Six neutrons in the 0i13/2 shell with a schematic force: bounds on the lowest I = 17 level

Six neutrons occupy one j = 13/2 orbit, a finite basis of 14 states. In MeV,
H = n₀ − 2 n₂ + 2 n₄ − 3 n₆ + n₈ + n₁₀ − 2 n₁₂,
where n_J counts the pairs of angular momentum J = 0, 2, …, 12. Bound E, the lowest of the three levels with total spin I = 17.

After allowing for any numerical error, bounds are rounded outwards (lower ones down, upper ones up), and the certificate's collected terms down. Gaps and percentages come from the printed numbers.

⟨H⟩ depends only on the mean n_J ≥ 0, so minimizing it under any conditions that every state obeys bounds E from below. There are 6·5/2 = 15 pairs, so E ≥ 15·(−3) = −45. Written as a sum over pairs, I² fixes X = 6 n₂ + 20 n₄ + 42 n₆ + 72 n₈ + 110 n₁₀ + 156 n₁₂ at I(I + 1) + 6·4·j(j + 1) = 306 + 1170 = 1476. These sum rules give −37.58, at n₆ = 144/19 and n₁₂ = 141/19.

The square of the rank-k multipole operator (k = 2, …, 13) can't be negative. Recoupled into pairs, it is G_k = 6 + 2 Σ R_k(J) n_J ≥ 0, with R_k(J) = −14{13/2 13/2 J; 13/2 13/2 k} (a 6j symbol). With v particles unpaired (the seniority), the quasi-spin Casimir gives n₀ = (6 − v)(10 − v)/28. The levels divide into 1 with v = 4 and 2 with v = 6, so n₀ ≤ 3/7.

Of these 13 inequalities the minimum violates three. Each step imposes the violated one that raises the bound most. Bounds come from the unrounded minima.
1. G₄ = 6 + (7956 n₀ + 3519 n₂ − 2263 n₄ − 3006 n₆ + 1494 n₈ + 2349 n₁₀ − 3861 n₁₂)/3978 is −6.93 there. Imposing G₄ ≥ 0 gives E ≥ −31.79, at n₂ ≈ 4.41, n₆ ≈ 1.78 and n₁₂ ≈ 8.81. In its place, G₁₁ (which was −0.24) would give −37.40 and G₇ (which was −0.14) would give −37.42.
2. G₃ = 6 − (48620 n₀ + 31603 n₂ + 2105 n₄ − 19994 n₆ − 16654 n₈ + 10725 n₁₀ + 17303 n₁₂)/24310 is −4.54 there. Imposing G₃ ≥ 0 gives E ≥ −27.09, at n₂ ≈ 2.38, n₆ ≈ 3.58, n₁₀ ≈ 2.17 and n₁₂ ≈ 6.88. In its place, G₅ (which was −2.9) would give −28.31.
Now all 13 hold. For a certificate, subtract the conditions with rounded multipliers, collect terms, and give all 15 pairs the lowest coefficient:
H ≥ H − 2.553 G₄ − 1.035 G₃ − 0.02752 (X − 1476)
≥ 19.0915 − 2.0360 n₀ − 3.0781 n₂ + 2.9915 n₄ − 3.0779 n₆ − 2.6494 n₈ − 3.0782 n₁₀ − 3.0786 n₁₂
≥ 19.0915 − 15·3.0786 ≥ −27.09.
Leaving out one group at a time, the linear program falls to −37.40 without the even-rank G_k and to −31.79 without the odd-rank G_k, and can spare seniority.

Trial states in this sector bound E from above. The one of seniority 4, with n_J ≈ 0.43, 0.30, 1.33, 1.69, 2.70, 3.31, 5.24, gives E ≤ −7.04. One of greatest G₂, with n_J ≈ 0.30, 0.28, 1.77, 1.72, 2.26, 3.25, 5.43, gives E ≤ −7.21. The best I = 17 vector in 14 determinants (20 ms), with n_J ≈ 0.29, 0.29, 1.63, 1.73, 2.57, 3.03, 5.45, gives E ≤ −7.52. The best vector's excess of 19.57 MeV over −27.09 comes from the certificate's terms (multiplier times value in the unrounded state), led by 6.0701·1.63 for n₄ (51%), 2.553·2.07 for G₄ (27%), 1.035·2.86 for G₃ (15%) and 0.4292·2.57 for n₈ (6%).

For O of the form a†a†a† (T1) or a†a†a (T2), the three-body terms of O†O + OO† ≥ 0 cancel, which leaves 34 matrix conditions on the n_J, of size ≤ 7. Step 2 violates 17, above all T2 at rank 7/2. That one implies −105 n₀ − 31 n₂ + 48 n₄ + 33 n₆ + 146 n₈ − 31 n₁₀ − 32 n₁₂ ≥ 0, where step 2 has −243, and this cut alone gives −24.48. With all 34, a minimum (uncertified) has n_J ≈ 0.00, 1.29, 0.17, 3.40, 1.49, 2.95, 5.71.
conditions | E ≥ | gap | time
sum rules | −37.58 | 601% | <1 ms
linear program | −27.09 | 391% | 1 ms
+ T1 | −22.97 | 309% | 20 ms
+ T2 | −19.41 | 238% | 60 ms
Gaps to the upper bound are shares of the 5 MeV spread of the pair energies. So −19.41 ≤ E ≤ −7.52 MeV, with the lower bound from the T2 row, whose own certificate isn't printed.

Nearby spins have these numbers of levels, two lower bounds and upper bound.
I | levels | linear program | + T1, T2 | E ≤
13 | 7 | −30.50 | −22.51 | −17.28
14 | 8 | −29.73 | −21.99 | −13.08
15 | 5 | −28.90 | −21.27 | −12.00
16 | 6 | −28.02 | −20.37 | −16.99
17 | 3 | −27.09 | −19.41 | −7.52
18 | 4 | −26.10 | −18.39 | −12.89
19 | 2 | −25.05 | −17.31 | −11.32
20 | 2 | −23.95 | −16.18 | −8.80
A further trial vector, of unrestricted spin, puts the ground state at or below −20.35. Run on all 24 possible spins, listed or not, the linear program leaves I ≤ 22 for it, the least bound among the rest being −18.99 at I = 24. Adding T1 and T2 leaves I ≤ 16, the least bound among the rest being −19.41 at I = 17.